Order of two Bloch levels at Γ in a simple cubic lattice with space group Pa3̄

A particle in the infinite continuum has H = −∇² + V, with

V = 2 C₁ − 3 C₂
C₁ = cos 2x + cos 2y + cos 2z
C₂ = cos 2x sin 2y sin z + cyclic

Lengths are in units of a/2π and energies of (2πħ/a)²/2m, for a cube of side a. Reciprocal vectors G = (h, j, l) have integer entries, and |G|² = h² + j² + l².

At Bloch vector k = (0, 0, 0), sector A is even under (x, y, z) → (y + π, −z + π, −x), and odd under (−x + π, y + π, z). Sector B is even under (−x + π, y + π, z) and (−x + π, −y, z + π), and odd under (x + π, y, −z + π). Bound their lowest levels, E_A and E_B, and Δ = E_B − E_A. “+ cyclic” adds the two images, under x → y → z → x, of all the terms before it in its sum.

Bounds are rounded outwards (lower ones down, upper ones up), and each term in a sum's upper bound is rounded up. Percentages, and bounds on Δ for this V, come from the printed numbers.

Term by term V ≥ −(2×3 + 3×3) = −15, and subdividing the cell proves V ≥ v = −8.98.

Sector A has symmetrized waves of kinetic energy 2, 3, 5, …, of which nine are needed.

function | kinetic energy t | mean square
f₁ = sin(x + y) + sin(x − y) + cyclic | 2 | 3
f₂ = sin x sin y sin z | 3 | 1/8
f₃ = sin(2x + z) + sin(2x − z) + cyclic | 5 | 3
f₄ = cos 2x sin y cos z + cyclic | 6 | 3/8
f₅ = sin(3x + y) + sin(3x − y) + cyclic | 10 | 3
f₆ = sin(3x + z) − sin(3x − z) + cyclic | 10 | 3
f₇ = sin(3x + 2y) − sin(3x − 2y) + cyclic | 13 | 3
f₈ = cos 3x sin 2y cos 2z + cyclic | 17 | 3/8
f₉ = sin 3x sin 3y sin z + cyclic | 19 | 3/8

C₁f₁ = 2 f₄ + (1/2) f₅ + (1/2) f₆
C₂f₁ = −(3/2) f₂ + (1/4) f₃ + (1/4) f₇ − f₈ + (1/2) f₉
Vf₁ = 4.5 f₂ − 0.75 f₃ + 4 f₄ + f₅ + f₆ − 0.75 f₇ + 3 f₈ − 1.5 f₉

So f₁ has energy θ = 2, and squared couplings (after normalization) w₂ = 4.5²/24 = 0.84375, w₃ = 0.75² = 0.5625, w₄ = 4²/8 = 2, w₅ = 1² = 1, w₆ = 1² = 1, w₇ = 0.75² = 0.5625, w₈ = 3²/8 = 1.125 and w₉ = 1.5²/8 = 0.28125. W = V − v is nonnegative with mean 8.98 in f₁, so Cauchy–Schwarz gives W ≥ |Wf₁⟩⟨Wf₁|/⟨f₁, Wf₁⟩ (Aronszajn). This rank-one term lifts the lowest level of −∇² + v from −6.98 to at least E, for any E between that and the next level, −5.98, at which Σ w/(t + v − E) ≤ 8.98²/(E + 6.98) − 8.98. At E = −6 the left side is 0.84375/0.02 + 0.5625/2.02 + 2/3.02 + 2/7.02 + 0.5625/10.02 + 1.125/14.02 + 0.28125/16.02 ≤ 42.188 + 0.279 + 0.663 + 0.285 + 0.057 + 0.081 + 0.018 = 43.571 and the right is at least 73.306, so E_A ≥ −6. V averages −3 in f₂, so f₁ + u f₂ has energy (2 + 0.375 u)/(1 + (1/24) u²), and u = −13 gives E_A ≤ −0.35.

Sector B starts at t = 1, 2, 3, …, of which ten are needed.

function | t | mean square
g₁ = sin x | 1 | 1/2
g₂ = sin x cos 2y | 5 | 1/4
g₃ = sin x cos 2z | 5 | 1/4
g₄ = sin x sin 2y sin z | 6 | 1/8
g₅ = cos x sin y cos 2z | 6 | 1/8
g₆ = cos 2y sin 2z | 8 | 1/4
g₇ = sin 3x | 9 | 1/2
g₈ = cos 2x cos 2y sin 2z | 12 | 1/8
g₉ = sin 3x sin 2y sin z | 14 | 1/8
g₁₀ = cos 3x sin y cos 2z | 14 | 1/8

C₁g₁ = −(1/2) g₁ + g₂ + g₃ + (1/2) g₇
C₂g₁ = −(1/2) g₄ + (1/2) g₅ + (1/2) g₆ − (1/2) g₈ + (1/2) g₉ − (1/2) g₁₀
Vg₁ = −g₁ + 2 g₂ + 2 g₃ + 1.5 g₄ − 1.5 g₅ − 1.5 g₆ + g₇ + 1.5 g₈ − 1.5 g₉ + 1.5 g₁₀

Here θ = 1 − 1 = 0, and w₂ = 2²/2 = 2, w₃ = 2²/2 = 2, w₄ = 1.5²/4 = 0.5625, w₅ = 1.5²/4 = 0.5625, w₆ = 1.5²/2 = 1.125, w₇ = 1² = 1, w₈ = 1.5²/4 = 0.5625, w₉ = 1.5²/4 = 0.5625 and w₁₀ = 1.5²/4 = 0.5625. Now W has mean 7.98, and E = −6.99 lies between −7.98 and −6.98. The sum is 4/3.01 + 1.125/4.01 + 1.125/6.01 + 1/7.01 + 0.5625/10.01 + 1.125/12.01 ≤ 1.329 + 0.281 + 0.188 + 0.143 + 0.057 + 0.094 = 2.092, against 7.98²/0.99 − 7.98 ≥ 56.343, so E_B ≥ −6.99. V averages −1 in g₂, so g₁ + u g₂ has energy (2 u + 2 u²)/(1 + 0.5 u²), and u = −0.45 gives E_B ≤ −0.44.

So far −6.64 ≤ Δ ≤ 5.56, which leaves the order open. Now let P project on a sector's n functions of least kinetic energy, listed above or not. Ritz's upper bound ignores the rest. Schur's lower bound keeps the couplings to them, but lowers V to −8.98 among them. Aronszajn's lowers W = V + 8.98 ≥ 0 to WP(PWP)⁻¹PW, and also bounds the second level, which Temple's inequality needs.

sector | n | Ritz (upper) | Schur | Aronszajn | Temple | (upper − best lower)/splitting | time
A | 1 | 2.00 | −6.11 | −6.00 | no bound | 2153% | 5 ms
A | 3 | −0.36 | −3.80 | −3.34 | no bound | 802% | 4 ms
A | 7 | −0.85 | −1.96 | −1.74 | −3.72 | 240% | 4 ms
A | 16 | −1.315 | −1.387 | −1.380 | −1.692 | 17% | 6 ms
A | 38 | −1.3610 | −1.3634 | −1.3633 | −1.3848 | 0.62% | 9 ms
A | 84 | −1.362863 | −1.362881 | −1.362880 | −1.363186 | 0.0046% | 20 ms
A | 186 | −1.36287848 | −1.36287851 | −1.36287852 | −1.36287901 | 8.1×10⁻⁶% | 75 ms
B | 1 | 0.00 | −6.99 | −6.99 | no bound | 1881% | 5 ms
B | 3 | 0.00 | −5.12 | −4.99 | no bound | 1343% | 4 ms
B | 7 | −0.86 | −4.02 | −3.52 | no bound | 716% | 5 ms
B | 16 | −1.41 | −2.11 | −1.97 | −5.28 | 151% | 7 ms
B | 38 | −1.673 | −1.766 | −1.756 | −2.190 | 22% | 14 ms
B | 86 | −1.7300 | −1.7357 | −1.7354 | −1.7891 | 1.5% | 31 ms
B | 193 | −1.734396 | −1.734466 | −1.734464 | −1.735778 | 0.018% | 0.1 s
B | 263 | −1.7344486 | −1.7344577 | −1.7344575 | −1.7346695 | 0.0024% | 0.2 s

Hence −0.37157902 ≤ Δ ≤ −0.37157009, and B is lower. Among all the levels at this k (uncertified), E_B is shared by bands 2 to 4.

First-order perturbation theory gives Δ = −2. Second order gives 2 − 0.84375/1 − 0.5625/3 − 2/4 − 2/8 − 0.5625/11 − 1.125/15 − 0.28125/17 ≈ 0.076 for A, which is provably too high, by about 387% of |Δ|. For B it gives 0 − 4/4 − 1.125/5 − 1.125/7 − 1/8 − 0.5625/11 − 1.125/13 ≈ −1.648, which is provably too high, by about 23% of |Δ|.

With λV in place of V, the two unrounded second-order sums predict Δ ≈ −1 − λ + 0.27554 λ².

λ | predicted | certified Δ
−1 | 0.276 | [−0.404, −0.403]
0.25 | −1.23 | [−1.14, −1.13]
0.5 | −1.43 | [−0.860, −0.859]
1 | −1.72 | [−0.372, −0.371]
2 | −1.90 | [−0.0706, −0.0700]
4 | −0.591 | [−0.011, 0.007]